Bounding H² instead of H: the Majorana–Hubbard model on a graph of six sites and seven bonds

The γᵢ are Hermitian, with γᵢγⱼ + γⱼγᵢ = 2δᵢⱼ, and act on 8 states, of both fermion parities. A string is a Hermitian product such as iγ₁γ₂, and squares to 1. Enclose the lowest eigenvalue E₀ of
  (a) H = 2iγ₁γ₂ − iγ₁γ₃ + 2iγ₂γ₃ − iγ₂γ₄ + iγ₃γ₅ + 2iγ₄γ₅ + 2iγ₄γ₆ − 2γ₂γ₃γ₄γ₅
  (b) H = −iγ₁γ₂ + iγ₁γ₃ − iγ₂γ₃ + iγ₂γ₄ − iγ₃γ₅ + iγ₄γ₅ + iγ₄γ₆ − 2γ₂γ₃γ₄γ₅

Bounds are rounded outwards (lower ones down, upper ones up). Percentages come from the rounded numbers as printed.

(a) A sum Σ aP of mutually anticommuting strings squares to Σ a², so it is at least −√(Σ a²). Splitting the terms into such groups,
  2iγ₁γ₂ − iγ₁γ₃ − 2γ₂γ₃γ₄γ₅ ≥ −√(4 + 1 + 4) = −3
  2iγ₂γ₃ + iγ₃γ₅ ≥ −√(4 + 1) = −√5
  −iγ₂γ₄ + 2iγ₄γ₅ + 2iγ₄γ₆ ≥ −√(1 + 4 + 4) = −3
and E₀ ≥ −6 − √5 ≥ −8.2361.

In H², only commuting pairs leave cross terms:
  2(2iγ₁γ₂)(iγ₃γ₅) = −4γ₁γ₂γ₃γ₅
  2(2iγ₁γ₂)(2iγ₄γ₅) = −8γ₁γ₂γ₄γ₅
  2(2iγ₁γ₂)(2iγ₄γ₆) = −8γ₁γ₂γ₄γ₆
  2(−iγ₁γ₃)(−iγ₂γ₄) = 2γ₁γ₂γ₃γ₄
  2(−iγ₁γ₃)(2iγ₄γ₅) = 4γ₁γ₃γ₄γ₅
  2(−iγ₁γ₃)(2iγ₄γ₆) = 4γ₁γ₃γ₄γ₆
  2(2iγ₂γ₃)(2iγ₄γ₅) = −8γ₂γ₃γ₄γ₅
  2(2iγ₂γ₃)(2iγ₄γ₆) = −8γ₂γ₃γ₄γ₆
  2(2iγ₂γ₃)(−2γ₂γ₃γ₄γ₅) = 8iγ₄γ₅
  2(−iγ₂γ₄)(iγ₃γ₅) = −2γ₂γ₃γ₄γ₅
  2(−iγ₂γ₄)(−2γ₂γ₃γ₄γ₅) = 4iγ₃γ₅
  2(iγ₃γ₅)(2iγ₄γ₆) = 4γ₃γ₄γ₅γ₆
  2(iγ₃γ₅)(−2γ₂γ₃γ₄γ₅) = −4iγ₂γ₄
  2(2iγ₄γ₅)(−2γ₂γ₃γ₄γ₅) = 8iγ₂γ₃
So H² = 23 + 8iγ₂γ₃ − 4γ₁γ₂γ₃γ₅ − 8γ₁γ₂γ₄γ₅ − 8γ₁γ₂γ₄γ₆ + 4γ₁γ₃γ₄γ₅ + 2γ₁γ₂γ₃γ₄ + 4γ₁γ₃γ₄γ₆ − 10γ₂γ₃γ₄γ₅ − 8γ₂γ₃γ₄γ₆ + 8iγ₄γ₅ + 4iγ₃γ₅ + 4γ₃γ₄γ₅γ₆ − 4iγ₂γ₄. Shifting H cancels γ₂γ₃γ₄γ₅: (H − 5/2)² = 117/4 − 2iγ₂γ₃ + 5iγ₁γ₃ − 4γ₁γ₂γ₃γ₅ − 8γ₁γ₂γ₄γ₅ − 8γ₁γ₂γ₄γ₆ + 4γ₁γ₃γ₄γ₅ − 10iγ₁γ₂ + 2γ₁γ₂γ₃γ₄ + 4γ₁γ₃γ₄γ₆ − 8γ₂γ₃γ₄γ₆ − 2iγ₄γ₅ − iγ₃γ₅ + iγ₂γ₄ + 4γ₃γ₄γ₅γ₆ − 10iγ₄γ₆.

Grouping again,
  −10iγ₁γ₂ + 5iγ₁γ₃ − 8γ₂γ₃γ₄γ₆ ≤ √(100 + 25 + 64) = 3√21
  −2iγ₂γ₃ + iγ₂γ₄ + 4γ₃γ₄γ₅γ₆ ≤ √(4 + 1 + 16) = √21
  2γ₁γ₂γ₃γ₄ − 8γ₁γ₂γ₄γ₅ + 4γ₁γ₃γ₄γ₅ − 10iγ₄γ₆ ≤ √(4 + 64 + 16 + 100) = 2√46
  −2iγ₄γ₅ − 8γ₁γ₂γ₄γ₆ + 4γ₁γ₃γ₄γ₆ ≤ √(4 + 64 + 16) = 2√21
  −iγ₃γ₅ − 4γ₁γ₂γ₃γ₅ ≤ 5 (term by term)
Thus (H − 5/2)² ≤ 137/4 + 6√21 + 2√46 and E₀ ≥ −6.1782.

For an upper bound, start from the state with iγ₁γ₂ = iγ₃γ₅ = iγ₄γ₆ = −1. With c = cos θ and s = sin θ, U = exp(iθG/2) has U†PU = cP + i·sPG if P anticommutes with G. Apply U in turn for
  G = iγ₁γ₃, c₁ = 4/5, s₁ = −3/5
  G = iγ₁γ₅, c₂ = 24/25, s₂ = −7/25
  G = iγ₅γ₆, c₃ = 24/25, s₃ = −7/25
Only products of the fixed strings have nonzero means in the starting state, so ⟨iγ₁γ₂⟩ = −c₁c₂ = −96/125, ⟨iγ₁γ₃⟩ = −c₁s₂ = 28/125, ⟨iγ₂γ₃⟩ = s₁ = −3/5, ⟨iγ₂γ₄⟩ = 0, ⟨iγ₃γ₅⟩ = −c₁c₂c₃ = −2304/3125, ⟨iγ₄γ₅⟩ = s₃ = −7/25, ⟨iγ₄γ₆⟩ = −c₃ = −24/25, ⟨γ₂γ₃γ₄γ₅⟩ = −s₁s₃ = −21/125. This gives ⟨H⟩ = 2·(−96/125) − 28/125 + 2·(−3/5) − 2304/3125 + 2·(−7/25) + 2·(−24/25) − 2·(−21/125) ≤ −5.8412.

Hence −6.1782 ≤ E₀ ≤ −5.8412, a gap of 5.8% of the trial energy's depth below the spectrum's mean (at 0). Numerically (uncertified) E₀ ≈ −5.9972, so the lower bound has 54% of the slack.

(b) Grouping the terms,
  −iγ₁γ₂ + iγ₁γ₃ − 2γ₂γ₃γ₄γ₅ ≥ −√(1 + 1 + 4) = −√6
  −iγ₂γ₃ − iγ₃γ₅ ≥ −√(1 + 1) = −√2
  iγ₂γ₄ + iγ₄γ₅ + iγ₄γ₆ ≥ −√(1 + 1 + 1) = −√3
and E₀ ≥ −√2 − √3 − √6 ≥ −5.5958.

The cross terms are
  2(−iγ₁γ₂)(−iγ₃γ₅) = −2γ₁γ₂γ₃γ₅
  2(−iγ₁γ₂)(iγ₄γ₅) = 2γ₁γ₂γ₄γ₅
  2(−iγ₁γ₂)(iγ₄γ₆) = 2γ₁γ₂γ₄γ₆
  2(iγ₁γ₃)(iγ₂γ₄) = 2γ₁γ₂γ₃γ₄
  2(iγ₁γ₃)(iγ₄γ₅) = −2γ₁γ₃γ₄γ₅
  2(iγ₁γ₃)(iγ₄γ₆) = −2γ₁γ₃γ₄γ₆
  2(−iγ₂γ₃)(iγ₄γ₅) = 2γ₂γ₃γ₄γ₅
  2(−iγ₂γ₃)(iγ₄γ₆) = 2γ₂γ₃γ₄γ₆
  2(−iγ₂γ₃)(−2γ₂γ₃γ₄γ₅) = −4iγ₄γ₅
  2(iγ₂γ₄)(−iγ₃γ₅) = −2γ₂γ₃γ₄γ₅
  2(iγ₂γ₄)(−2γ₂γ₃γ₄γ₅) = −4iγ₃γ₅
  2(−iγ₃γ₅)(iγ₄γ₆) = −2γ₃γ₄γ₅γ₆
  2(−iγ₃γ₅)(−2γ₂γ₃γ₄γ₅) = 4iγ₂γ₄
  2(iγ₄γ₅)(−2γ₂γ₃γ₄γ₅) = 4iγ₂γ₃
So H² = 11 + 4iγ₂γ₃ − 2γ₁γ₂γ₃γ₅ + 2γ₁γ₂γ₄γ₅ + 2γ₁γ₂γ₄γ₆ − 2γ₁γ₃γ₄γ₅ + 2γ₁γ₂γ₃γ₄ − 2γ₁γ₃γ₄γ₆ + 2γ₂γ₃γ₄γ₆ − 4iγ₄γ₅ − 4iγ₃γ₅ − 2γ₃γ₄γ₅γ₆ + 4iγ₂γ₄. Shifting H cancels iγ₃γ₅ and iγ₂γ₄: (H − 2)² = 15 + 8iγ₂γ₃ − 4iγ₁γ₃ − 2γ₁γ₂γ₃γ₅ + 2γ₁γ₂γ₄γ₅ + 2γ₁γ₂γ₄γ₆ − 2γ₁γ₃γ₄γ₅ + 4iγ₁γ₂ + 2γ₁γ₂γ₃γ₄ − 2γ₁γ₃γ₄γ₆ + 8γ₂γ₃γ₄γ₅ + 2γ₂γ₃γ₄γ₆ − 8iγ₄γ₅ − 2γ₃γ₄γ₅γ₆ − 4iγ₄γ₆.

Grouping again,
  4iγ₁γ₂ − 4iγ₁γ₃ + 8iγ₂γ₃ ≤ √(16 + 16 + 64) = 4√6
  2γ₁γ₂γ₃γ₄ + 2γ₁γ₂γ₄γ₅ − 2γ₁γ₃γ₄γ₅ + 8γ₂γ₃γ₄γ₅ − 4iγ₄γ₆ ≤ √(4 + 4 + 4 + 64 + 16) = 2√23
  −8iγ₄γ₅ + 2γ₁γ₂γ₄γ₆ − 2γ₁γ₃γ₄γ₆ + 2γ₂γ₃γ₄γ₆ ≤ √(64 + 4 + 4 + 4) = 2√19
  −2γ₁γ₂γ₃γ₅ − 2γ₃γ₄γ₅γ₆ ≤ 4 (term by term)
Thus (H − 2)² ≤ 19 + 4√6 + 2√19 + 2√23 and E₀ ≥ −4.8635.

For an upper bound, start from the state with iγ₁γ₂ = iγ₃γ₅ = 1, iγ₄γ₆ = −1. Apply U in turn for
  G = iγ₅γ₆, c₁ = 15/17, s₁ = −8/17
  G = iγ₁γ₃, c₂ = 21/29, s₂ = −20/29
  G = iγ₁γ₄, c₃ = 15/17, s₃ = −8/17
  G = iγ₂γ₃, c₄ = 4/5, s₄ = −3/5
Then ⟨iγ₁γ₂⟩ = c₂c₃c₄ = 252/493, ⟨iγ₁γ₃⟩ = c₂c₃s₄ = −189/493, ⟨iγ₂γ₃⟩ = −s₂ = 20/29, ⟨iγ₂γ₄⟩ = −c₂s₃c₄ = 672/2465, ⟨iγ₃γ₅⟩ = c₁c₂c₄ = 252/493, ⟨iγ₄γ₅⟩ = s₁c₃ − c₁s₂s₃ = −5880/8381, ⟨iγ₄γ₆⟩ = −c₁c₃ − s₁s₂s₃ = −5245/8381, ⟨γ₂γ₃γ₄γ₅⟩ = s₁s₂c₃ − c₁s₃ = 5880/8381. This gives ⟨H⟩ = −252/493 − 189/493 − 20/29 + 672/2465 − 252/493 − 5880/8381 − 5245/8381 − 2·(5880/8381) ≤ −4.5532.

Hence −4.8635 ≤ E₀ ≤ −4.5532, a gap of 6.8% of the trial energy's depth below the spectrum's mean (at 0). Numerically E₀ ≈ −4.6727, so the lower bound has 61% of the slack.